Partition function of an Ising spin glass on a 3×6 square grid

Spins σ = ±1 on sites a to r have H = −ΣJσσ′ over 27 bonds.
J = 1: bc, de, ef, hi, hn, kl, no, pq
J = −1: gh, gm, io, jp
J = 2: ab, bh, ci, ek, mn, op, qr
J = −2: ag, cd, dj, fl, ij, jk, kq, lr
Bound ln Z at kT = 2.

Bounds are rounded outwards (lower ones down, upper ones up), and the gaps between them come from the printed numbers.

As a trial state, keep only the tree ab, ag, bc, bh, cd, dj, ek, fl, gm, hi, io, jk, kq, lr, mn, op, qr. Correlations multiply along it, with t₁ = tanh(1/2) = 0.4621 and t₂ = tanh(1) = 0.7616, so the other bonds' J⟨σσ⟩ are: ci via bh, 2t₁²t₂; de via jk, t₂³; ef via kqrl, −t₂⁵; gh via ab, t₂³; hn via bagm, t₁t₂⁴; ij via hbcd, −2t₁²t₂³; jp via dcbhio, t₁³t₂⁴; kl via qr, t₂³; no via mgabhi, −t₁³t₂⁴; pq via oihbcdjk, −t₁³t₂⁶. Gibbs–Bogoliubov adds (2t₁²t₂ + 3t₂³ − 2t₁²t₂³ + t₁t₂⁴ − t₂⁵ − t₁³t₂⁶)/T to 18 ln 2 + 13 ln cosh(1) + 4 ln cosh(1/2), so ln Z ≥ 19.267. Retuning the tree's correlations gives 19.496, with bc moving most, to 0.69.

If a random tree contains each bond with probability ρ, then H is the mean of tree models with couplings J/ρ, and convexity bounds ln Z from above. With the two trees
ab, bc, bh, cd, ci, ek, fl, gh, gm, hn, ij, jp, kl, kq, lr, op, pq
ab, ag, bh, cd, de, dj, ef, fl, hi, ij, io, jk, lr, mn, no, op, qr
equally likely, ln Z ≤ 18 ln 2 + 13 ln cosh(1) + 4 ln cosh(2) ≤ 23.416. Weighting all spanning trees by Π|J| makes ρ = |J| times the effective resistance: it runs from about 0.45 on kl to about 0.82 on mn. The unrounded values give 23.260.

Any n sites can hold Σρ ≤ n − 1, and within that limit the best ρ evens out |J|/ρ. Taking the densest part each time, and then contracting it, gives the bonds among c, d, i, j, with Σ|J| = 8 for three tree bonds; then de, ef, ek, fl, io, jk, jp, kl, kq, lr, op, pq, qr, with Σ|J| = 20 for eight tree bonds; then the rest, with Σ|J| = 14 for six tree bonds. So ln Z ≤ 18 ln 2 + 3 ln cosh(4/3) + 8 ln cosh(5/4) + 6 ln cosh(7/6) ≤ 23.082, whatever the signs.

Splitting Z by the relative signs of some spins merges them into one, which feels the sum of their fields. Each line bounds one branch's ln Z with its own best ρ, after any constant ΣJσσ′/T among the merged spins.
c = j: field b − 4d − 2k − p; 17 ln 2 + ln cosh(2) + 6 ln cosh(5/4) + 3 ln cosh(7/6) + 6 ln cosh(1) ≤ 21.224
c = −j: field b + 4i + 2k + p; 17 ln 2 + ln cosh(2) + 5 ln cosh(6/5) + 9 ln cosh(7/6) + ln cosh(1/2) ≤ 21.292
c = j = q: field b − 4d − 4k + 2r; 16 ln 2 + 2 ln cosh(2) + ln cosh(3/2) + 3 ln cosh(4/3) + 3 ln cosh(7/6) + 3 ln cosh(1) + 2 ln cosh(3/4) + ln cosh(1/2) ≤ 20.3541
c = j = −q: field b − 4d − 2p − 2r; 16 ln 2 + ln cosh(2) + 3 ln cosh(7/6) + 5 ln cosh(11/10) + 6 ln cosh(1) ≤ 19.2760
c = −j = q: field b + 4i + 2p + 2r; 16 ln 2 + ln cosh(2) + 2 ln cosh(5/4) + 6 ln cosh(7/6) + 5 ln cosh(1) + ln cosh(1/2) ≤ 19.3724
c = −j = −q: field b + 4i + 4k − 2r; 16 ln 2 + 2 ln cosh(2) + 4 ln cosh(5/4) + 3 ln cosh(7/6) + 5 ln cosh(1) + ln cosh(1/2) ≤ 20.2706
The table sums Z over these branches and those of further splits, giving each its own retuned tree for the lower bound. The spins are picked greedily for the upper bound, in an untimed search. Gaps are relative to ln Z − 18 ln 2, which by enumeration is 7.720.
spins merged | ln Z ≥ | ln Z ≤ | gap | time
cj | 19.877 | 21.952 | 27% | 0.2 s
cjq | 19.945 | 21.323 | 18% | 0.3 s
cjql | 19.964 | 21.287 | 17% | 0.5 s
cjqle | 20.013 | 20.750 | 9.5% | 1 s
cjqleh | 20.051 | 20.723 | 8.7% | 2 s
cjqleho | 20.159 | 20.318 | 2.1% | 3 s
cjqlehoa | 20.185 | 20.246 | 0.79% | 3 s

Of ten rings of 4 bonds, cdji, eflk, hion, ijpo and jkqp are frustrated. Enumeration gives the levels −32 (×10), −30 (×36), −28 (×90), −26 (×174), … and ln Z = 20.197. Bethe's choice ρ = 1 gives 20.425, which the bounds already show to be too high. At other temperatures, without branching, ln Z is bounded as follows.
T | tree ≥ | exact | reweighted ≤
8 | 12.93 | 13.03 | 13.28
4 | 14.30 | 14.64 | 15.54
1 | 34.32 | 34.84 | 42.82
1/2 | 66.09 | 66.37 | 84.70